Lehmann's bounds on two ¹A₁ levels of two electrons on charges 1/2, 1, 1/2 and 1/2 (centred triangle, R = 3 bohr)

Two electrons move in the continuum around fixed point charges: X(2), X(3) and X(4) form an equilateral triangle, at a distance R from X(1) at its centre, where R = 3. In atomic units Ĥ = h₁ + h₂ + 1/r₁₂, with h = −∇²/2 − (1/2)/r_X(1) − 1/r_X(2) − (1/2)/r_X(3) − (1/2)/r_X(4). Energies omit the Coulomb energy among the centres, 2·(1/4)/3 + (1/2)/3 + (1/4)/5.196 + 2·(1/2)/5.196 ≈ 0.574. The point group is C2v, with X(1) at (0, 0, −0.60), X(2) at (0, 0, 2.40), X(3) at (0, 2.60, −2.10) and X(4) at (0, −2.60, −2.10). In the sector ¹A₁ (totally symmetric), the levels are E₀ ≤ E₁ ≤ …, with each multiplet counted once. Enclose the lowest few together.

Energy bounds are rounded outwards (lower ones and ρ down, upper ones up), and certified gaps are rounded up. The height above E₀ and its percentage come from the printed bounds.

The states of h below −0.222 are counted by the eigenvalues above 1 of its Birman–Schwinger kernel. Expanding that in 2024 Sturmians, with a bound on the rest, shows that eigenvalue number 15 is at most 0.975, so there are only 14: 7×a₁ + 3×b₂ + 3×b₁ + a₂. Gaussian orbitals |i⟩ approximate those, and 3×a₁ + b₂ + 2×b₁ more allow for correlation. Bounds on their residuals prove h ≥ Σ eᵢ|i⟩⟨i| − 0.222(1 − P), where P projects on all 20. These are the main ones used below, with their radius about the centre of charge, their mean inverse distance from each kind of centre (which shows where they sit) and their e:

orbital | √⟨r²⟩ | ⟨1/r_X(1)⟩ | ⟨1/r_X(2)⟩ | ⟨1/r_X(3)⟩ | e
1a₁ | 2.58 | 0.43 | 0.89 | 0.22 | −0.8847
2a₁ | 2.88 | 0.55 | 0.43 | 0.35 | −0.6702
3a₁ | 4.5 | 0.39 | 0.27 | 0.30 | −0.4148
4a₁ | 5.0 | 0.24 | 0.29 | 0.21 | −0.3550
5a₁ | 5.6 | 0.23 | 0.24 | 0.21 | −0.3108
6a₁ | 6.2 | 0.22 | 0.20 | 0.19 | −0.2898

Without repulsion a configuration has its bare energy, the sum of its e. A state with an electron outside P is only known to lie above −0.8847 − 0.222 = −1.1067, a ceiling on every bound from these orbitals. Bazley's projection restores part of the repulsion: by Cauchy–Schwarz, 1/r₁₂ is at least the operator that is (Q r₁₂ Q)⁻¹ on a set Q of configurations and 0 elsewhere, so that replacement lowers every level.

Alone in Q, a configuration is lifted by 1/⟨r₁₂⟩, which is less than its true ⟨1/r₁₂⟩, while the others stay at their bare energies. The lowest few are:

sector | configuration | bare | ⟨r₁₂⟩ | bare + 1/⟨r₁₂⟩ | ⟨1/r₁₂⟩
¹A₁ | (1a₁)² | −0.8847 − 0.8847 = −1.7694 | 2.444 | −1.36 | 0.562
¹A₁ | 1a₁ 2a₁ | −0.8847 − 0.6702 = −1.5549 | 3.312 | −1.25 | 0.438
¹A₁ | (2a₁)² | −0.6702 − 0.6702 = −1.3404 | 3.616 | −1.06 | 0.377
¹A₁ | 1a₁ 3a₁ | −0.8847 − 0.4148 = −1.2995 | 4.911 | −1.10 | 0.302
¹A₁ | 1a₁ 4a₁ | −0.8847 − 0.3550 = −1.2397 | 5.126 | −1.04 | 0.263
¹A₁ | 1a₁ 5a₁ | −0.8847 − 0.3108 = −1.1955 | 5.423 | −1.01 | 0.235
¹A₁ | 1a₁ 6a₁ | −0.8847 − 0.2898 = −1.1745 | 6.190 | −1.01 | 0.204

That projection supplies a ρ ≤ Eₙ. Take the lowest n Ritz functions ψ of K correlated Gaussians, with upper bounds λ and residuals r = (Ĥ − λ)ψ. If their matrix of (Ĥ − x)(Ĥ − ρ) has k negative eigenvalues, then at least k levels lie between x and ρ, so Eₙ₋ₖ > x. That is Lehmann's bound. Even with half its kinetic energy, h is certified to stay above −1.53. So with T the electrons' kinetic energy and any s > 0, Ĥ + c ≥ (T + s)/2 for c = 3.06 + s/2. Dividing the product by Ĥ + c gives a weighted bound, in which (ρ + c)μ takes the place of ‖r‖² when x is near λ, for a certified μ ≥ 2⟨r|(T + s)⁻¹|r⟩. For comparison, "one by one" estimates the gap from applying that to single functions from the top down, each taking as its ρ the better of the result for the level above and Bazley's bound on it.

¹A₁ has 10·11/2 (a₁⊗a₁) + 4·5/2 (b₂⊗b₂) + 5·6/2 (b₁⊗b₁) + 1·2/2 (a₂⊗a₂) = 81 configurations. With Q made from the lowest orbitals:

orbitals | size of Q | E₀ ≥ | E₁ ≥ | E₂ ≥
1 | 1 | −1.5549 | −1.3602 | −1.3404
2 | 3 | −1.3838 | −1.2995 | −1.2397
3 | 4 | −1.3830 | −1.2995 | −1.2397
4 | 5 | −1.3821 | −1.2995 | −1.2397
6 | 10 | −1.3780 | −1.2397 | −1.1993
9 | 21 | −1.3768 | −1.1990 | −1.1745
14 | 41 | −1.3758 | −1.1982 | ceiling
17 | 57 | −1.3732 | −1.1937 | ceiling
20 | 81 | −1.3699 | −1.1902 | ceiling

Take n = 2, ρ = −1.107, s = 1 and c = 3.56. In brackets is each Ritz value's gap to its weighted lower bound, with both rounded outwards:

K | λ₀ | λ₁ | seconds
8 | −1.346 (0.747) | −1.155 (0.435) | 0.3
16 | −1.358 (0.210) | −1.168 (0.272) | 0.6
32 | −1.3615 (0.0210) | −1.174 (0.106) | 1.4
64 | −1.3623 (0.0036) | −1.175 (0.020) | 4.0
128 | −1.36251 (0.00052) | −1.1756 (0.0024) | 14
256 | −1.362536 (0.000064) | −1.17567 (0.00034) | 50

At K = 256, the certified gaps compare with the estimates from the matrix's diagonal alone:

level | ‖r‖²/(ρ − λ) | unweighted gap | μ(ρ + c)/(ρ − λ) | weighted gap | one by one
E₀ | 0.00872/0.255536 ≈ 0.034 | 0.035 | 6.55×10⁻⁶·2.453/0.255536 ≈ 6.3×10⁻⁵ | 0.000064 | 8.4×10⁻⁵
E₁ | 0.00899/0.06867 ≈ 0.13 | 0.14 | 9.30×10⁻⁶·2.453/0.06867 ≈ 0.00033 | 0.00034 | 0.00033

level | leading configurations (uncertified) | best enclosure | height above E₀
E₀ | (1a₁)² 61%, 1a₁ 2a₁ 28% | [−1.362600, −1.362536] | —
E₁ | 1a₁ 2a₁ 39%, (1a₁)² 22% | [−1.17601, −1.17567] | [0.186526, 0.186930] (±0.11%)